Gap of a frustration-free condensate with 5 modes

N bosons with annihilators a, b, c, d, e have the Hamiltonian H/N, where H = B₁†B₁ + 3B₂†B₂ + 3B₃†B₃ and
B₁ = 2ac − b²
B₂ = ae − bd
B₃ = be − 2cd
Bound the least nonzero level Δ as N → ∞.

All bounds are rounded outwards (lower ones down, upper ones up). The percentage width comes from the printed bounds.

H is a sum of positive terms hᵢⱼ, one for each pair of particles. On monomials in the creation operators it acts by differentiation, and is an integer matrix. It conserves n(b) + 2n(c) − n(d) and n(b) + 2n(c) + n(e). Two particles: H = [[4,−4], [−2,2]] on ac,b²; H = [[3,−3], [−3,3]] on ae,bd; H = [[3,−6], [−6,12]] on be,cd; and H = 0 on any other pair. So a pair term has norm 15.

Upper bounds. A condensate φ on which every B vanishes has zero energy. Move one boson to an eigenvector of the weighted sum of ∇B∇Bᵀ/|φ|². That state is an eigenstate of H/N up to an error of order 1/√N, so each nonzero eigenvalue x is at least Δ. A search for condensates with low x gave these examples. By amplitudes a:b:c:d:e,
1:0:0:0:0 has [[0,0,0,0,0], [0,0,0,0,0], [0,0,4,0,0], [0,0,0,0,0], [0,0,0,0,3]], x³(x − 3)(x − 4) = 0, so Δ ≤ 3.
0:0:0:1:0 has [[0,0,0,0,0], [0,3,0,0,0], [0,0,12,0,0], [0,0,0,0,0], [0,0,0,0,0]], x³(x − 3)(x − 12) = 0, so Δ ≤ 3.
0:0:0:0:1 has [[3,0,0,0,0], [0,3,0,0,0], [0,0,0,0,0], [0,0,0,0,0], [0,0,0,0,0]], x³(x − 3)² = 0, so Δ ≤ 3.
1:0:0:1:0 has [[0,0,0,0,0], [0,3,0,0,−3], [0,0,16,0,0], [0,0,0,0,0], [0,−3,0,0,3]]/2, x³(x − 3)(x − 8) = 0, so Δ ≤ 3.
0:0:0:1:2 has [[12,−6,0,0,0], [−6,15,−12,0,0], [0,−12,12,0,0], [0,0,0,0,0], [0,0,0,0,0]]/5, x³(5x − 12)(5x − 27) = 0, so Δ ≤ 12/5.
2:2:1:6:6 has [[112,−116,8,−36,36], [−116,232,−232,0,0], [8,−232,448,72,−72], [−36,0,72,24,−24], [36,0,−72,−24,24]]/81, x³(243x² − 2520x + 5104) = 0, so Δ ≤ (140 − 8√67)/27 ≤ 2.760.

Lower bounds. H² sums products of pair terms that coincide (≥ 0), share one particle (T) or are disjoint (R ≥ 0). If T + tR ≥ κH for n particles and some fixed t, averaging over the n-subsets of N particles gives T + tR(n − 3)/(N − 3) ≥ κH(N − 2)/(n − 2). For large N the left side is at most H², so Δ ≥ κ/(n − 2). For n = 3, κ is the least generalized eigenvalue away from the zero mode. On the classes of connected states on which H acts, leaving out repeated spectra:
a²c,ab²: H = [[8,−4], [−4,2]], T = [[32,−16], [−16,8]], κ = 4
a²e,abd: H = [[6,−3], [−6,3]], T = [[18,−9], [−18,9]], κ = 3
abe,acd,b²d: H = [[6,−6,−6], [−6,16,−4], [−3,−2,8]], T = [[27,−30,−24], [−30,96,−36], [−12,−18,42]], 5κ² − 54κ + 141 = 0, κ = (27 − 2√6)/5
ace,b²e,bcd: H = [[7,−4,−3], [−2,8,−6], [−3,−12,15]], T = [[24,0,−24], [0,42,−42], [−24,−84,108]], 8κ² − 81κ + 168 = 0, κ = (81 − √1185)/16
ae²,bde,cd²: H = [[6,−3,0], [−6,6,−12], [0,−6,24]], T = [[18,−18,36], [−36,63,−180], [36,−90,288]], κ² − 15κ + 27 = 0, κ = (15 − 3√13)/2
bce,c²d: H = [[3,−12], [−6,24]], T = [[36,−144], [−72,288]], κ = 12
So Δ ≥ 2.09.
For n = 4, t = 1, κ is the least generalized eigenvalue away from the zero mode. On the worst classes of connected states on which H acts, leaving out repeated spectra:
a³c,a²b²: H = [[12,−4], [−6,2]], T + R = [[96,−32], [−48,16]], κ = 8
a³e,a²bd: H = [[9,−3], [−9,3]], T + R = [[54,−18], [−54,18]], κ = 6
a²be,a²cd,ab²d: H = [[9,−6,−6], [−6,20,−4], [−6,−4,8]], T + R = [[72,−60,−42], [−60,224,−52], [−42,−52,68]], κ² − 19κ + 87 = 0, κ = (19 − √13)/2
a²e²,abde,acd²,b²d²: H = [[12,−3,0,0], [−12,9,−12,−12], [0,−6,28,−4], [0,−3,−2,14]], T + R = [[108,−45,36,36], [−180,144,−240,−156], [72,−120,480,−72], [36,−39,−36,156]], 8κ³ − 297κ² + 3387κ − 11448 = 0, κ = 6.135
abce,ac²d,b³e,b²cd: H = [[10,−12,−12,−6], [−6,32,0,−4], [−2,0,15,−6], [−3,−4,−18,20]], T + R = [[127,−300,−120,−24], [−150,704,144,−148], [−20,48,186,−108], [−12,−148,−324,314]], 41κ³ − 1852κ² + 25277κ − 103062 = 0, κ = 7.584
abe²,acde,b²de,bcd²: H = [[12,−6,−6,0], [−12,19,−4,−6], [−6,−2,14,−12], [0,−3,−12,30]], T + R = [[126,−84,−96,108], [−168,237,36,−210], [−96,18,246,−336], [108,−105,−336,666]], 31κ³ − 1326κ² + 16350κ − 60813 = 0, κ = 7.332
ac²e,b²ce,bc²d: H = [[11,−4,−3], [−4,8,−12], [−3,−12,27]], T + R = [[80,−16,−48], [−16,122,−228], [−48,−228,504]], 4κ² − 103κ + 528 = 0, κ = (103 − √2161)/8
ace²,b²e²,bcde,c²d²: H = [[10,−4,−3,0], [−2,14,−6,0], [−6,−24,18,−24], [0,0,−6,48]], T + R = [[66,0,−42,72], [0,156,−96,144], [−84,−384,387,−1224], [36,144,−306,1728]], 11κ³ − 603κ² + 7815κ − 27810 = 0, κ = 6.148
ade²,bd²e,cd³: H = [[6,−6,0], [−6,9,−18], [0,−6,36]], T + R = [[36,−54,108], [−54,144,−540], [36,−180,864]], κ² − 30κ + 126 = 0, κ = 15 − 3√11
ae³,bde²,cd²e: H = [[9,−3,0], [−9,9,−12], [0,−12,24]], T + R = [[54,−36,36], [−108,144,−216], [108,−216,360]], κ² − 21κ + 72 = 0, κ = (21 − 3√17)/2
So Δ ≥ 2.15.

Lower bounds on Δ as n grows. Knabe's version uses only the n-particle gap ε and the pair term's norm, and the other columns are κ/(n − 2):
n | largest matrix | gap ε of H ≥ | Knabe (ε − 15)/(n − 2) | t = 0 | t = 1 | t = 100 | seconds
3 | 3 | 8.513 | none | 2.09 | 2.09 | 2.09 | 0.08
4 | 4 | 11.05 | none | 2.15 | 2.15 | 2.15 | 0.1
5 | 6 | 13.6 | none | 2.20 | 2.20 | 2.20 | 0.2
7 | 9 | 18.55 | 0.71 | 2.28 | 2.28 | 2.28 | 0.4
10 | 16 | 25.94 | 1.3675 | 2.326 | 2.326 | 2.326 | 1
15 | 31 | 38.06 | 1.77 | 2.354 | 2.354 | 2.354 | 2

So 2.354 ≤ Δ ≤ 12/5, a width of 1.9% of the upper bound. A worst state (uncertified) at n = 15, t = 100 has mean composition 5:≈0:2:16:77%, against 0:0:0:20:80% for the best condensate above.